An entropy bound for a polygonal well

(a) A particle in the plane has H = −∇² + N² (ħ²/2m = 1), where N = max[|3x − 3y|, |4x − y|, |3x + y|]. Enclose its lowest energy E₀.
(b) As in (a), with N = max[|3x − 3y|, |6x − y|, |3x + y|].

Bounds are rounded outwards (lower ones down, upper ones up). Percentage gaps come from the rounded numbers as printed.

(a) Cut the polygon N ≤ 1 into triangles from the origin, which come in opposite pairs. Half of the polygon's sides are
  3x − 3y = 1 from (−1/6, −1/2) to (2/9, −1/9): area 7/108, |∇N|² = 18
  4x − y = 1 from (2/9, −1/9) to (2/7, 1/7): area 2/63, |∇N|² = 17
  3x + y = 1 from (2/7, 1/7) to (1/6, 1/2): area 5/84, |∇N|² = 10
So its area is A = 2(7/108 + 2/63 + 5/84) = 59/189, and |∇N|² has the mean μ = 2(7/6 + 34/63 + 25/42)/(59/189) = 870/59.

The logarithmic Sobolev inequality and Gibbs's principle give βE₀ ≥ 2 + ln(πβ/Z) for every β > 0, where Z = ∫exp(−βN²) = A/β. The best β makes the right side 2. The logarithmic Sobolev bound is E₀ ≥ 2√(π/A) = 2√(189π/59) = 6√1239·√π/59 > 6.34.

A maximum exceeds an average, so N² ≥ (1/2)(3x − 3y)² + (1/4)(4x − y)² + (1/4)(3x + y)² = 43x²/4 − 19xy/2 + 5y². With that oscillator's matrix M, E₀ ≥ √(tr M + 2√det M) = √(63/4 + 2√(499/16)) = √(63/4 + √499/2) > 5.18, which is worse.

The state exp(−aN²/2) has the energy μa + 1/a. The best width of the trial state gives E₀ ≤ 2√μ = 2√(870/59) = 2√51330/59 < 7.69.

So 6.34 ≤ E₀ ≤ 7.69, a gap of 18% of the upper bound. A grid gives about 6.74 (uncertified).

(b) Half of the polygon's sides are
  3x − 3y = 1 from (−1/6, −1/2) to (2/15, −1/5): area 1/20, |∇N|² = 18
  6x − y = 1 from (2/15, −1/5) to (2/9, 1/3): area 2/45, |∇N|² = 37
  3x + y = 1 from (2/9, 1/3) to (1/6, 1/2): area 1/36, |∇N|² = 10
So its area is A = 2(1/20 + 2/45 + 1/36) = 11/45, and |∇N|² has the mean μ = 2(9/10 + 74/45 + 5/18)/(11/45) = 254/11.

The logarithmic Sobolev bound is E₀ ≥ 2√(π/A) = 2√(45π/11) = 6√55·√π/11 > 7.16.

A maximum exceeds an average, so N² ≥ (1/3)(3x − 3y)² + (2/3)(6x − y)² = 27x² − 14xy + 11y²/3. With that oscillator's matrix M, E₀ ≥ √(tr M + 2√det M) = √(92/3 + 2√50) = √(92/3 + 10√2) > 6.69, which is worse.

The best width of the trial state gives E₀ ≤ 2√μ = 2√(254/11) = 2√2794/11 < 9.62.

So 7.16 ≤ E₀ ≤ 9.62, a gap of 26% of the upper bound. A grid gives about 8.18 (uncertified).